A lower bound worked in full for iminoborane (HBNH), (4e, 4o)

The model geometry is linear, with these bond lengths in Å: B–N 1.24; B–H1 1.18; N–H2 1.00. H is the Coulomb Hamiltonian of 4 electrons in the 4 natural orbitals of a ¹A₁ CASSCF/def2-SVP solution, with 5 inner orbitals (5 a₁) kept full.

Orbitals (C2v labels; main atomic weights):
1 (b₁), 2 (b₂): π(B–N); N 2p 70%, B 2p 30%
3 (b₁), 4 (b₂): π*(B–N); B 2p 64%, N 2p 29%

With E_pq = Σ_σ a†_pσ a_qσ, and leaving out the constant energy of the nuclei and inner orbitals, H = Σ h_pq E_pq + ½ Σ (pq|rs)(E_pq E_rs − δ_qr E_ps). The integrals below, rounded to whole millihartrees (mEh), define this finite model, whose lower bounds say nothing about the continuum. Those not related to them by permutation symmetry are zero.
h₁₁ = −1924, h₂₂ = −1924, h₃₃ = −1373, h₄₄ = −1373, h₁₃ = −325, h₂₄ = 325
(11|11) = 538, (22|22) = 538, (33|33) = 515, (44|44) = 515, (11|22) = 491, (11|33) = 503, (11|44) = 466, (22|33) = 466, (22|44) = 503, (33|44) = 473
(12|12) = 23, (13|13) = 142, (14|14) = 14, (23|23) = 14, (24|24) = 142, (34|34) = 21
(11|13) = 119, (11|24) = −104, (12|14) = −7, (12|23) = 7, (12|34) = −18, (13|22) = 104, (13|24) = −115, (13|33) = 82, (13|44) = 75, (14|23) = −14, (14|34) = 4, (22|24) = −119, (23|34) = −4, (24|33) = −75, (24|44) = −82

Enclose its lowest singlet energy E by a trial state and a certificate short enough to check.

Energy bounds are rounded outwards (lower ones down, upper ones up), and floors on eigenvalues and the certificate's constant are rounded down. Gaps come from the printed energies.

The determinant Φ with occupations |2200⟩ has E₀ = 2h₁₁ + 2h₂₂ + (11|11) + (22|22) + 4(11|22) − 2(12|12) = −4702. These orthogonal functions have its spin:
E₃₁E₄₂Φ, with squared norm 4 and coupling to Φ 4(13|24) − 2(14|23) = −432
E₃₁²Φ/2, with coupling to Φ (13|13) = 142, lies −2h₁₁ + 2h₃₃ − (11|11) + (33|33) − 4(11|22) + 4(22|33) + 2(12|12) − 2(23|23) = 997 above it
E₄₂²Φ/2, with coupling to Φ (24|24) = 142
E₃₁²E₄₂²Φ/4, with coupling to Φ 0
On Φ and these, H − E₀ has the lower triangle [0; −432, 5032; 142, −424, 997; 142, −424, 0, 997; 0, −432, 142, 142, 2090]. The coefficients 1, 0.07, −0.11, −0.11, 0.03 give E ≤ −4702 − 62.9244/1.0447 ≤ −4762.23. Full CI, which is numerically exact, gives E ≤ −4764.100, so the correlation energy E₀ − E is 62.100 mEh.

On 4 electrons, H is a sum over pairs of K = (h + h′)/3 + v, where h and h′ act on the pair's two electrons and v is their repulsion. A singlet has on average 3 singlet and 3 triplet pairs. Each costs at least K's lowest eigenvalue for its spin (the D condition). The normalized pair 11 has 2×(−1924)/3 + 538 = −744.7, and 12 has (−1924 − 1924)/3 + 491 ± 23. Here are K's blocks, as rounded lower triangles, each with a floor on its eigenvalues that was proved by exact elimination.
Singlet 11, 13, 22, 24, 33, 44: [−744.7; 15.1, −454.0; 23.0, 9.9, −744.7; −9.9, −32.0, −15.1, −454.0; 142.0, −37.2, 14.0, −5.7, −400.3; 14.0, 5.7, 142.0, 37.2, 21.0, −400.3] ≥ −811.0
Singlet 12, 14, 23, 34: [−768.7; −2.7, −619.0; 2.7, −133.0, −619.0; −129.0, −29.3, 29.3, −421.3] ≥ −812.3
Triplet 12, 14, 23, 34: [−814.7; 11.3, −647.0; 11.3, 97.0, −647.0; −101.0, −37.3, −37.3, −463.3] ≥ −841.7
Triplet 13, 24: [−738.0; −4.0, −738.0] ≥ −742.0
So E ≥ −3×812.3 − 3×841.7 = −4962.0, a gap of 319% of the correlation energy.

Holes give the Q condition. The full shell has the Fock elements F₁₁ = −1924 + 538 + 2×491 − 23 + 2×503 − 142 + 2×466 − 14 = 1355, F₂₂ = −1924 + 538 + 2×491 − 23 + 2×466 − 14 + 2×503 − 142 = 1355, F₃₃ = −1373 + 515 + 2×503 − 142 + 2×466 − 14 + 2×473 − 21 = 1849, F₄₄ = −1373 + 515 + 2×466 − 14 + 2×503 − 142 + 2×473 − 21 = 1849, F₁₃ = 223 and F₂₄ = −223, and the energy tr(h + F) = −186. Its 4 holes have −F for h and the same repulsion, and form 3 singlet and 3 triplet pairs.
Singlet 11, 13, 22, 24, 33, 44: [−365.3; 63.2, −423.0; 23.0, 9.9, −365.3; −9.9, −32.0, −63.2, −423.0; 142.0, 10.8, 14.0, −5.7, −717.7; 14.0, 5.7, 142.0, −10.8, 21.0, −717.7] ≥ −781.0
Singlet 12, 14, 23, 34: [−389.3; −36.7, −588.0; 36.7, −133.0, −588.0; −129.0, 4.7, −4.7, −738.7] ≥ −781.5
Triplet 12, 14, 23, 34: [−435.3; −22.7, −616.0; −22.7, 97.0, −616.0; −101.0, −3.3, −3.3, −780.7] ≥ −808.7
Triplet 13, 24: [−707.0; −4.0, −707.0] ≥ −711.0
So E ≥ −186 − 3×781.5 − 3×808.7 = −4956.6, a gap of 310%.

Subtracting squares first does better. Let γ_pq = ⟨E_pq⟩ and Γ_pq,rs = Σ_στ ⟨a†_pσ a†_qτ a_sτ a_rσ⟩ = Γ_qp,sr = Γ_rs,pq in a real state, so that ⟨H⟩ = Σ h_pq γ_pq + ½ Σ (pr|qs) Γ_pq,rs. ‖B‖² is ⟨B†B⟩ summed over any spin components, and P†_pq = a†_p↑a†_q↓ + a†_q↑a†_p↓ (one term if p = q).
s₁ = ‖E₂₄ − 0.98E₁₃ + 0.27E₄₂ − 0.27E₃₁‖² = 0.0729γ₁₁ + 0.0729γ₂₂ + 0.9604γ₃₃ + γ₄₄ + 1.0333Γ₁₃,₃₁ + 1.0729Γ₂₄,₄₂ + 0.5292Γ₁₁,₃₃ − 1.0692Γ₁₂,₃₄ − 2.1058Γ₁₄,₃₂ + 0.54Γ₂₂,₄₄
s₂ = ‖P†₁₁ + 0.81P†₂₂ + 0.17P†₃₃ + 0.15P†₄₄‖² = 1.7075 − γ₁₁ − 0.6561γ₂₂ − 0.0289γ₃₃ − 0.0225γ₄₄ + 0.5Γ₁₁,₁₁ + 0.32805Γ₂₂,₂₂ + 0.01445Γ₃₃,₃₃ + 0.01125Γ₄₄,₄₄ + 0.81Γ₁₁,₂₂ + 0.17Γ₁₁,₃₃ + 0.15Γ₁₁,₄₄ + 0.1377Γ₂₂,₃₃ + 0.1215Γ₂₂,₄₄ + 0.0255Γ₃₃,₄₄
s₃ = ‖P†₁₁ + 0.89P†₁₃‖² = 2.5842 − 1.7921γ₁₁ − 0.7921γ₃₃ − 1.78γ₁₃ + 0.5Γ₁₁,₁₁ + 0.7921Γ₁₃,₁₃ + 0.7921Γ₁₃,₃₁ + 1.78Γ₁₁,₁₃
s₄ = ‖P†₂₂ − 0.77P†₂₄ + 0.28P†₁₃‖² = 2.3426 − 0.0784γ₁₁ − 1.5929γ₂₂ − 0.0784γ₃₃ − 0.5929γ₄₄ + 1.54γ₂₄ + 0.0784Γ₁₃,₁₃ + 0.0784Γ₁₃,₃₁ + 0.5Γ₂₂,₂₂ + 0.5929Γ₂₄,₂₄ + 0.5929Γ₂₄,₄₂ + 0.56Γ₁₃,₂₂ − 0.4312Γ₁₃,₂₄ − 0.4312Γ₁₃,₄₂ − 1.54Γ₂₂,₂₄
s₅ = ‖P†₁₂ − 0.14P†₁₄ − 0.13P†₃₄‖² = 2.073 − 1.0196γ₁₁ − γ₂₂ − 0.0169γ₃₃ − 0.0365γ₄₄ − 0.0364γ₁₃ + 0.28γ₂₄ + Γ₁₂,₁₂ + Γ₁₂,₂₁ + 0.0196Γ₁₄,₁₄ + 0.0196Γ₁₄,₄₁ + 0.0169Γ₃₄,₃₄ + 0.0169Γ₃₄,₄₃ − 0.28Γ₁₂,₁₄ − 0.26Γ₁₂,₃₄ − 0.28Γ₁₂,₄₁ − 0.26Γ₁₂,₄₃ + 0.0364Γ₁₄,₃₄ + 0.0364Γ₁₄,₄₃
s₆ = ‖P†₂₂ − 0.81P†₁₁ + 0.12P†₄₄ − 0.09P†₃₃‖² = 1.6786 − 0.6561γ₁₁ − γ₂₂ − 0.0081γ₃₃ − 0.0144γ₄₄ + 0.32805Γ₁₁,₁₁ + 0.5Γ₂₂,₂₂ + 0.00405Γ₃₃,₃₃ + 0.0072Γ₄₄,₄₄ − 0.81Γ₁₁,₂₂ + 0.0729Γ₁₁,₃₃ − 0.0972Γ₁₁,₄₄ − 0.09Γ₂₂,₃₃ + 0.12Γ₂₂,₄₄ − 0.0108Γ₃₃,₄₄
s₇ = ‖E₂₃ − 0.91E₁₄ − 0.54E₄₃ + 0.22E₂₁‖² = 0.0484γ₁₁ + 1.2916γ₃₃ + 0.8281γ₄₄ + 0.44γ₁₃ + 0.0484Γ₁₂,₂₁ + 0.8281Γ₁₄,₄₁ + Γ₂₃,₃₂ + 0.2916Γ₃₄,₄₃ − 0.4004Γ₁₁,₂₄ + 0.44Γ₁₂,₂₃ − 1.82Γ₁₃,₄₂ + 0.9828Γ₁₃,₄₄ − 0.2376Γ₁₄,₂₃ − 1.08Γ₂₃,₃₄
s₈ = ‖E₁₃ + 0.99E₂₄ + 0.01E₃₁‖² = 0.0001γ₁₁ + γ₃₃ + 0.9801γ₄₄ + 1.0001Γ₁₃,₃₁ + 0.9801Γ₂₄,₄₂ + 0.02Γ₁₁,₃₃ + 0.0198Γ₁₂,₃₄ + 1.98Γ₁₄,₃₂
s₉ = ‖E₁₄ + 0.68E₂₃ − 0.41E₄₃ + 0.04E₂₁‖² = 0.0016γ₁₁ + 0.6305γ₃₃ + γ₄₄ + 0.0544γ₁₃ + 0.0016Γ₁₂,₂₁ + Γ₁₄,₄₁ + 0.4624Γ₂₃,₃₂ + 0.1681Γ₃₄,₄₃ + 0.08Γ₁₁,₂₄ + 0.0544Γ₁₂,₂₃ + 1.36Γ₁₃,₄₂ − 0.82Γ₁₃,₄₄ − 0.0328Γ₁₄,₂₃ − 0.5576Γ₂₃,₃₄

In ⟨H⟩ − 188s₁ − 80s₂ − 18.6s₃ − 29.7s₄ − 55.7s₅ − 54s₆ − 39s₇ − 38.5s₈ − 25s₉, these coefficients change:
constant: −1.7075×80 − 2.5842×18.6 − 2.3426×29.7 − 2.073×55.7 − 1.6786×54 ≥ −460.36
γ₁₁: −1924 − 0.0729×188 + 80 + 1.7921×18.6 + 0.0784×29.7 + 1.0196×55.7 + 0.6561×54 − 0.0484×39 − 0.0001×38.5 − 0.0016×25 ≈ −1731.75
γ₂₂: −1924 − 0.0729×188 + 0.6561×80 + 1.5929×29.7 + 55.7 + 54 ≈ −1728.21
γ₃₃: −1373 − 0.9604×188 + 0.0289×80 + 0.7921×18.6 + 0.0784×29.7 + 0.0169×55.7 + 0.0081×54 − 1.2916×39 − 38.5 − 0.6305×25 ≈ −1637.44
γ₄₄: −1373 − 188 + 0.0225×80 + 0.5929×29.7 + 0.0365×55.7 + 0.0144×54 − 0.8281×39 − 0.9801×38.5 − 25 ≈ −1633.81
γ₁₃: −650 + 1.78×18.6 + 0.0364×55.7 − 0.44×39 − 0.0544×25 ≈ −633.38
γ₂₄: 650 − 1.54×29.7 − 0.28×55.7 ≈ 588.67
Γ₁₁,₁₁: 269 − 0.5×80 − 0.5×18.6 − 0.32805×54 ≈ 201.99
Γ₁₂,₁₂: 491 − 55.7 = 435.3
Γ₁₂,₂₁: 23 − 55.7 − 0.0484×39 − 0.0016×25 ≈ −34.63
Γ₁₃,₁₃: 503 − 0.7921×18.6 − 0.0784×29.7 ≈ 485.94
Γ₁₃,₃₁: 142 − 1.0333×188 − 0.7921×18.6 − 0.0784×29.7 − 1.0001×38.5 ≈ −107.83
Γ₁₄,₁₄: 466 − 0.0196×55.7 ≈ 464.91
Γ₁₄,₄₁: 14 − 0.0196×55.7 − 0.8281×39 − 25 ≈ −44.39
Γ₂₂,₂₂: 269 − 0.32805×80 − 0.5×29.7 − 0.5×54 ≈ 200.91
Γ₂₃,₃₂: 14 − 39 − 0.4624×25 = −36.56
Γ₂₄,₂₄: 503 − 0.5929×29.7 ≈ 485.39
Γ₂₄,₄₂: 142 − 1.0729×188 − 0.5929×29.7 − 0.9801×38.5 ≈ −115.05
Γ₃₃,₃₃: 257.5 − 0.01445×80 − 0.00405×54 ≈ 256.13
Γ₃₄,₃₄: 473 − 0.0169×55.7 ≈ 472.06
Γ₃₄,₄₃: 21 − 0.0169×55.7 − 0.2916×39 − 0.1681×25 ≈ 4.48
Γ₄₄,₄₄: 257.5 − 0.01125×80 − 0.0072×54 ≈ 256.21
Γ₁₁,₁₃: 238 − 1.78×18.6 ≈ 204.89
Γ₁₁,₂₂: 23 − 0.81×80 + 0.81×54 = 1.94
Γ₁₁,₂₄: −14 + 0.4004×39 − 0.08×25 ≈ −0.38
Γ₁₁,₃₃: 142 − 0.5292×188 − 0.17×80 − 0.0729×54 − 0.02×38.5 ≈ 24.2
Γ₁₁,₄₄: 14 − 0.15×80 + 0.0972×54 ≈ 7.25
Γ₁₂,₁₄: −208 + 0.28×55.7 ≈ −192.4
Γ₁₂,₂₃: 14 − 0.44×39 − 0.0544×25 = −4.52
Γ₁₂,₃₄: −230 + 1.0692×188 + 0.26×55.7 − 0.0198×38.5 ≈ −15.27
Γ₁₂,₄₁: −14 + 0.28×55.7 ≈ 1.6
Γ₁₂,₄₃: −28 + 0.26×55.7 ≈ −13.52
Γ₁₃,₂₂: 14 − 0.56×29.7 ≈ −2.63
Γ₁₃,₂₄: −36 + 0.4312×29.7 ≈ −23.19
Γ₁₃,₄₂: −28 + 0.4312×29.7 + 1.82×39 − 1.36×25 ≈ 21.79
Γ₁₃,₄₄: 8 − 0.9828×39 + 0.82×25 ≈ −9.83
Γ₁₄,₂₃: −36 + 0.2376×39 + 0.0328×25 ≈ −25.91
Γ₁₄,₃₂: −230 + 2.1058×188 − 1.98×38.5 ≈ 89.66
Γ₁₄,₃₄: 150 − 0.0364×55.7 ≈ 147.97
Γ₁₄,₄₃: 8 − 0.0364×55.7 ≈ 5.97
Γ₂₂,₂₄: −238 + 1.54×29.7 ≈ −192.26
Γ₂₂,₃₃: 14 − 0.1377×80 + 0.09×54 ≈ 7.84
Γ₂₂,₄₄: 142 − 0.54×188 − 0.1215×80 − 0.12×54 = 24.28
Γ₂₃,₃₄: −8 + 1.08×39 + 0.5576×25 = 48.06
Γ₃₃,₄₄: 21 − 0.0255×80 + 0.0108×54 ≈ 19.54
Sharing each, unrounded, among its equal moments gives new integrals, and a new K.
Singlet 11, 13, 22, 24, 33, 44: [−750.53; −4.41, −744.95; 1.94, −1.86, −750.33; −0.27, −0.70, 2.80, −750.33; 24.20, −33.32, 7.84, −5.66, −579.37; 7.25, −6.95, 24.28, 22.78, 19.54, −576.78] ≥ −754.29
Singlet 12, 14, 23, 34: [−752.65; 2.71, −701.33; −3.82, 31.87, −692.44; −14.39, −28.59, 47.14, −613.87] ≥ −754.28
Triplet 12, 14, 23, 34: [−683.39; 1.11, −612.56; −0.70, −57.79, −619.32; −0.88, −34.56, 0.92, −622.84] ≥ −683.44
Triplet 13, 24: [−529.30; −22.49, −520.23] ≥ −547.71
So E ≥ −460.36 − 3×754.29 − 3×683.44 = −4773.55, a gap of 15%, and with the short trial state −4773.55 ≤ E ≤ −4762.23.

What each square buys, with the weights optimized afresh each time:
square | E ≥ with those up to it | E ≥ with all but it
s₁ | −4837.6 | −4931.7
s₂ | −4808.3 | −4821.5
s₃ | −4805.0 | −4786.8
s₄ | −4803.5 | −4791.3
s₅ | −4786.7 | −4798.8
s₆ | −4783.3 | −4785.5
s₇ | −4776.3 | −4781.3
s₈ | −4774.3 | −4775.7
s₉ | −4772.9 | −4774.3

A semidefinite program over all squares of aa, a†a† and a†a (DQG) certifies −4765.681 (a gap of 2.5%, in 0.03 s). Adding T1 and T2′, the sums of two squares of cubic operators whose three-electron terms cancel, gives −4764.542 (a gap of 0.71%, in 0.06 s).